A one-dimensional mixture of three Bose gases and one Fermi gas with contact repulsion

Spinless particles fill an infinite line, with ħ = 1, total density 1 and pair potentials λc δ(x − x′). We bound the ground-state energy per particle, E, at λ = 0.05, 0.1, 0.5 and 10.

Species | Density | Mass | c with A | c with B | c with C | c with D
A (boson) | 0.3 | 1 | 5 | 4 | 0 | 3
B (boson) | 0.2 | 2 | 4 | 4 | 3 | 0
C (boson) | 0.2 | 0.5 | 0 | 3 | 4 | 1
D (fermion) | 0.3 | 2 | 3 | 0 | 1 | –

Bounds on E and e(γ) are rounded outwards (lower ones down, upper ones up). Gaps come from the printed numbers.

A Lieb–Liniger gas of density n, inverse mass μ and coupling g has the energy density μn³e(γ)/2, with γ = g/(μn). Here e rises from γ at weak coupling to π²/3, and is enclosed from its integral equation, at the unrounded γ. The lowest state of any symmetry is bosonic, so this is a lower bound for any set of species that share μ and g. Split H into such pieces, where the μ's of those that hold a species add to at most its 1/mass, and the g's of those that hold a pair to at most its λc. The pieces' energies add to a lower bound. Like fermions never meet, so their coupling counts as ∞.

λ | Piece | n | μ | g | γ | e(γ) ≥ | Energy
0.05 | AB | 0.5 | 0.29 | 0.1 | 0.690 | 0.4769 | 0.00864
0.05 | AD | 0.6 | 0.11 | 0.15 | 2.27 | 1.141 | 0.01356
0.05 | BC | 0.4 | 0.21 | 0.1 | 1.19 | 0.7290 | 0.00490
0.05 | CD | 0.5 | 0.027 | 0.05 | 3.70 | 1.521 | 0.00257
0.05 | C | 0.2 | 1.763 | 0.05 | 0.142 | 0.1204 | 0.00085
0.05 | D | 0.3 | 0.363 | ∞ | ∞ | 3.289 | 0.01612
So E ≥ 0.0466. Unused coupling: AB 0.1, BC 0.05.
0.1 | AB | 0.5 | 0.3 | 0.2 | 1.33 | 0.7923 | 0.01486
0.1 | AD | 0.6 | 0.22 | 0.3 | 2.27 | 1.141 | 0.02711
0.1 | BC | 0.4 | 0.2 | 0.2 | 2.50 | 1.211 | 0.00775
0.1 | CD | 0.5 | 0.053 | 0.1 | 3.77 | 1.536 | 0.00509
0.1 | C | 0.2 | 1.747 | 0.1 | 0.286 | 0.2264 | 0.00158
0.1 | D | 0.3 | 0.227 | ∞ | ∞ | 3.289 | 0.01008
So E ≥ 0.0664. Unused coupling: AB 0.2, BC 0.1.
0.5 | AB | 0.5 | 0.41 | 0.96 | 4.68 | 1.714 | 0.0439
0.5 | AD | 0.6 | 0.42 | 1.5 | 5.95 | 1.912 | 0.0867
0.5 | BC | 0.4 | 0.085 | 0.36 | 10.6 | 2.350 | 0.0064
0.5 | CD | 0.5 | 0.0775 | 0.5 | 12.9 | 2.481 | 0.0120
0.5 | A | 0.3 | 0.17 | 0.04 | 0.784 | 0.5287 | 0.0012
0.5 | B | 0.2 | 0.005 | 0.68 | 680 | 3.270 | 0.0001
0.5 | C | 0.2 | 1.8375 | 1.14 | 3.10 | 1.378 | 0.0101
0.5 | D | 0.3 | 0.0025 | ∞ | ∞ | 3.289 | 0.0001
So E ≥ 0.160. Unused coupling: AB 1.04, BC 1.14.
10 | AB | 0.5 | 0.5 | 21 | 84.0 | 3.138 | 0.0981
10 | AD | 0.6 | 0.5 | 29 | 96.7 | 3.157 | 0.1705
10 | C | 0.2 | 2 | 40 | 100 | 3.162 | 0.0253
So E ≥ 0.293. Unused coupling: AB 19, AD 1, BB 19, BC 30, CD 10.

From above, a group of species shares one Lieb–Liniger wavefunction, with μ averaged over its particles and g over its pairs. Groups that overlap are independent, and add the mean field λc n n′ for each two of their species. Separate domains divide the line; n is then the density inside one, and its energy is weighted by its share.

λ | Group | Domain (share) | n | μ | g | γ | e(γ) ≤ | Energy
0.05 | AB | 1 (1) | 0.5 | 0.8 | 0.218 | 0.545 | 0.39328 | 0.01966
0.05 | C | 1 (1) | 0.2 | 2 | 0.2 | 0.500 | 0.36600 | 0.00293
0.05 | D | 1 (1) | 0.3 | 0.5 | ∞ | ∞ | 3.2899 | 0.02221
Mean field adds 0.02250, so E ≤ 0.0673.
0.1 | AB | 1 (1) | 0.5 | 0.8 | 0.436 | 1.09 | 0.6825 | 0.03413
0.1 | C | 1 (1) | 0.2 | 2 | 0.4 | 1.00 | 0.6393 | 0.00511
0.1 | D | 1 (1) | 0.3 | 0.5 | ∞ | ∞ | 3.290 | 0.02221
Mean field adds 0.04500, so E ≤ 0.1065.
0.5 | A | 1 (0.49) | 30/49 | 1 | 2.5 | 4.08 | 1.602 | 0.0901
0.5 | C | 1 (0.49) | 20/49 | 2 | 2 | 2.45 | 1.197 | 0.0399
0.5 | B | 2 (0.51) | 20/51 | 0.5 | 2 | 10.2 | 2.325 | 0.0179
0.5 | D | 2 (0.51) | 10/17 | 0.5 | ∞ | ∞ | 3.290 | 0.0854
So E ≤ 0.234.
10 | A | 1 (0.57) | 10/19 | 1 | 50 | 95.0 | 3.156 | 0.1311
10 | C | 1 (0.57) | 20/57 | 2 | 40 | 57.0 | 3.071 | 0.0756
10 | B | 2 (0.43) | 20/43 | 0.5 | 40 | 172 | 3.215 | 0.0348
10 | D | 2 (0.43) | 30/43 | 0.5 | ∞ | ∞ | 3.290 | 0.1201
So E ≤ 0.362.

Method | λ = 0.05 | λ = 0.1 | λ = 0.5 | λ = 10
E ≥, pieces of one species (0.03 s per λ) | 0.0347 | 0.0430 | 0.071 | 0.097
E ≥, pieces of up to two species (0.07 s) | 0.0466 | 0.0664 | 0.160 | 0.293
E ≥, pieces of up to three species (0.07 s) | 0.0466 | 0.0664 | 0.160 | 0.293
E ≥, pieces of up to four species (0.08 s) | 0.0466 | 0.0664 | 0.160 | 0.293
E ≤, all independent | 0.0693 | 0.1121 | 0.417 | 6.998
E ≤, one group | 1.5627 | 1.5627 | 1.563 | 1.563
E ≤, all apart | 0.1749 | 0.2567 | 0.608 | 1.308
E ≤, best grouping | 0.0673 | 0.1065 | 0.234 | 0.362
best gap/upper bound | 31% | 38% | 32% | 19%